Self-gravitating matter in 2D: 7 fermions (4 up, 3 down)

In the 2D continuum, with ħ = G = m = 1, 7 fermions (4 up, 3 down) have H = Σ pᵢ²/2 − Σ 1/rᵢⱼ, with 21 pairs. Bound the lowest energy E at zero total momentum.

Final and intermediate bounds are rounded outwards (lower ones down, upper ones up). Gaps come from the printed bounds.

1. Pairs. Since Σ pᵢ² = Σ (pᵢ − pⱼ)²/7, H is 2/7 of a sum over pairs of −∇² − 7/(2r), whose lowest even and odd levels are −49/4 and −49/36. Ignoring the Pauli principle, E ≥ −6·(49/4) = −73.5.
The swaps of internal states sum to at least the total content (column − row) of the Young diagram with rows 4, 3, which is 6 + 0 = 6. So on average at least 27/2 pairs are odd in space, and E ≥ −(2/7)((15/2)(49/4) + (27/2)(49/36)) = −31.5.

2. Each particle as a nucleus. Following Lévy-Leblond, H = Σᵢ Σⱼ (pⱼ²/12 − 1/(2rᵢⱼ)) over j ≠ i. For each i the other 6 are independent fermions with levels −3/(4n²), where n = 1/2, 3/2, 5/2, … has 1, 3, 5, … orbitals.
For seven choices of i they fill the shells as 2, 4, and Σ 1/n² = 2/(1/4) + 4/(9/4) = 88/9.
So E ≥ −(3/4)·(7·(88/9)) = −154/3 ≥ −51.34.

3. A determinant. Fill the unit oscillator's orbitals, labelled by right and left circular quanta: (0,0) (1,0) (0,1) (1,1) for spin up; (0,0) (1,0) (0,1) for spin down. The pair distribution follows from the form factors ⟨a|e^(ik·r)|b⟩, quoted without e^(−x/2), where x = k²/2. Each mode contributes the Laguerre polynomial Lₙ(y) on the diagonal, and the squared modulus (m!/n!)y^(n−m)[Lₘ^(n−m)(y)]² between m < n quanta, with y = x/2. The squared form factors between different orbitals are x/2 for (0,0)(1,0), (0,0)(0,1); x²/4 for (0,0)(1,1), (1,0)(0,1); x/2 − x²/2 + x³/8 for (1,0)(1,1), (0,1)(1,1).
The diagonal form factors sum to 7 − 3x + x²/4, whose square is 49 − 42x + 25x²/2 − 3x³/2 + x⁴/16.
Exchange removes the sum of all squared moduli, 4 + x² + x⁴/16 (spin up) and 3 + x² (spin down).
Halving the rest, Σ⟨e^(ik·rᵢⱼ)⟩ = (21 − 21x + 21x²/4 − 3x³/4)e^(−x). By Fourier transformation, xʲe^(−x) adds to ⟨rˢ⟩ the Gaussian's value times (−s/2)(1 − s/2)…(j − 1 − s/2).
In Σ⟨1/rᵢⱼ⟩ the powers of x count as 1, 1/2, 3/4, 15/8 times √(π/2), which gives (21 − 21/2 + 63/16 − 45/32)·√(π/2) ≥ 16.332.
No particle can lose a quantum, so the centre of mass is in its ground state, and the relative motion has the oscillator energy 6 + 6 = 12, half of it kinetic.
The best dilation gives E ≤ −16.332²/24 ≤ −11.11. Jensen's inequality with Σ⟨rᵢⱼ²⟩ = 84 would have given only −21³/(84·24) ≤ −4.59.

Result: −31.5 ≤ E ≤ −11.11. Relative to the trial state's total binding, 11.11, the gaps are 562% (pairs), 184% (even and odd pairs) and 362% (Lévy-Leblond). As bosons in one Gaussian, the 7 would reach −(21·√(π/2))²/12 ≤ −57.72, so the Pauli principle costs at least 26.22.

Second case. With ħ = G = m = 1, 7 fermions with 2, 2, 2 and 1 in four internal states have H = Σ pᵢ²/2 − Σ 1/rᵢⱼ, with 21 pairs.

1. Pairs. Since Σ pᵢ² = Σ (pᵢ − pⱼ)²/7, H is 2/7 of a sum over pairs of −∇² − 7/(2r), whose lowest even and odd levels are −49/4 and −49/36. Ignoring the Pauli principle, E ≥ −6·(49/4) = −73.5.
The swaps of internal states sum to at least the total content (column − row) of the Young diagram with rows 2, 2, 2, 1, which is 1 − 1 − 3 − 3 = −6. So on average at least 15/2 pairs are odd in space, and E ≥ −(2/7)((27/2)(49/4) + (15/2)(49/36)) = −301/6 ≥ −50.17.

2. Each particle as a nucleus. Following Lévy-Leblond, H = Σᵢ Σⱼ (pⱼ²/12 − 1/(2rᵢⱼ)) over j ≠ i. For each i the other 6 are independent fermions with levels −3/(4n²), where n = 1/2, 3/2, 5/2, … has 1, 3, 5, … orbitals.
For six choices of i they fill the shells as 4, 2, and Σ 1/n² = 4/(1/4) + 2/(9/4) = 152/9.
For one choice of i they fill the shells as 3, 3, and Σ 1/n² = 3/(1/4) + 3/(9/4) = 40/3.
So E ≥ −(3/4)·(6·(152/9) + 40/3) = −86.

3. A determinant. Fill the unit oscillator's orbitals, labelled by right and left circular quanta: (0,0) (1,0) for three internal states; (0,0) for one internal state. The squared form factors between different orbitals are x/2 for (0,0)(1,0).
The diagonal form factors sum to 7 − 3x/2, whose square is 49 − 21x + 9x²/4.
Exchange removes the sum of all squared moduli, 2 + x²/4 (each of three internal states) and 1 (one internal state).
Halving the rest, Σ⟨e^(ik·rᵢⱼ)⟩ = (21 − 21x/2 + 3x²/4)e^(−x).
In Σ⟨1/rᵢⱼ⟩ the powers of x count as 1, 1/2, 3/4 times √(π/2), which gives (21 − 21/4 + 9/16)·√(π/2) ≥ 20.444.
No particle can lose a quantum, so the centre of mass is in its ground state, and the relative motion has the oscillator energy 3 + 6 = 9, half of it kinetic.
The best dilation gives E ≤ −20.444²/18 ≤ −23.21. Jensen's inequality with Σ⟨rᵢⱼ²⟩ = 63 would have given only −21³/(63·18) ≤ −8.16.

Result: −50.17 ≤ E ≤ −23.21. Relative to the trial state's total binding, 23.21, the gaps are 217% (pairs), 116% (even and odd pairs) and 271% (Lévy-Leblond). As bosons in one Gaussian, the 7 would reach −(21·√(π/2))²/12 ≤ −57.72, so the Pauli principle costs at least 7.55.

Third case. With ħ = G = m = 1, 7 fermions with 2, 1, 1, 1, 1 and 1 in six internal states have H = Σ pᵢ²/2 − Σ 1/rᵢⱼ, with 21 pairs.

1. Pairs. Since Σ pᵢ² = Σ (pᵢ − pⱼ)²/7, H is 2/7 of a sum over pairs of −∇² − 7/(2r), whose lowest even and odd levels are −49/4 and −49/36. Ignoring the Pauli principle, E ≥ −6·(49/4) = −73.5.
The swaps of internal states sum to at least the total content (column − row) of the Young diagram with rows 2, 1, 1, 1, 1, 1, which is 1 − 1 − 2 − 3 − 4 − 5 = −14. So on average at least 7/2 pairs are odd in space, and E ≥ −(2/7)((35/2)(49/4) + (7/2)(49/36)) = −1127/18 ≥ −62.62.

2. Each particle as a nucleus. Following Lévy-Leblond, H = Σᵢ Σⱼ (pⱼ²/12 − 1/(2rᵢⱼ)) over j ≠ i. For each i the other 6 are independent fermions with levels −3/(4n²), where n = 1/2, 3/2, 5/2, … has 1, 3, 5, … orbitals.
For two choices of i they fill the shells as 6, and Σ 1/n² = 6/(1/4) = 24.
For five choices of i they fill the shells as 5, 1, and Σ 1/n² = 5/(1/4) + 1/(9/4) = 184/9.
So E ≥ −(3/4)·(2·24 + 5·(184/9)) = −338/3 ≥ −112.67.

3. A determinant. Fill the unit oscillator's orbitals, labelled by right and left circular quanta: (0,0) (1,0) for one internal state; (0,0) for five internal states. The squared form factors between different orbitals are x/2 for (0,0)(1,0).
The diagonal form factors sum to 7 − x/2, whose square is 49 − 7x + x²/4.
Exchange removes the sum of all squared moduli, 2 + x²/4 (one internal state) and 1 (each of five internal states).
Halving the rest, Σ⟨e^(ik·rᵢⱼ)⟩ = (21 − 7x/2)e^(−x).
In Σ⟨1/rᵢⱼ⟩ the powers of x count as 1, 1/2 times √(π/2), which gives (21 − 7/4)·√(π/2) ≥ 24.126.
No particle can lose a quantum, so the centre of mass is in its ground state, and the relative motion has the oscillator energy 1 + 6 = 7, half of it kinetic.
The best dilation gives E ≤ −24.126²/14 ≤ −41.57. Jensen's inequality with Σ⟨rᵢⱼ²⟩ = 49 would have given only −21³/(49·14) = −13.5.

Result: −62.62 ≤ E ≤ −41.57. Relative to the trial state's total binding, 41.57, the gaps are 76.8% (pairs), 50.6% (even and odd pairs) and 171% (Lévy-Leblond). As bosons in one Gaussian, the 7 would reach −(21·√(π/2))²/12 ≤ −57.72, which these bounds can't separate from E.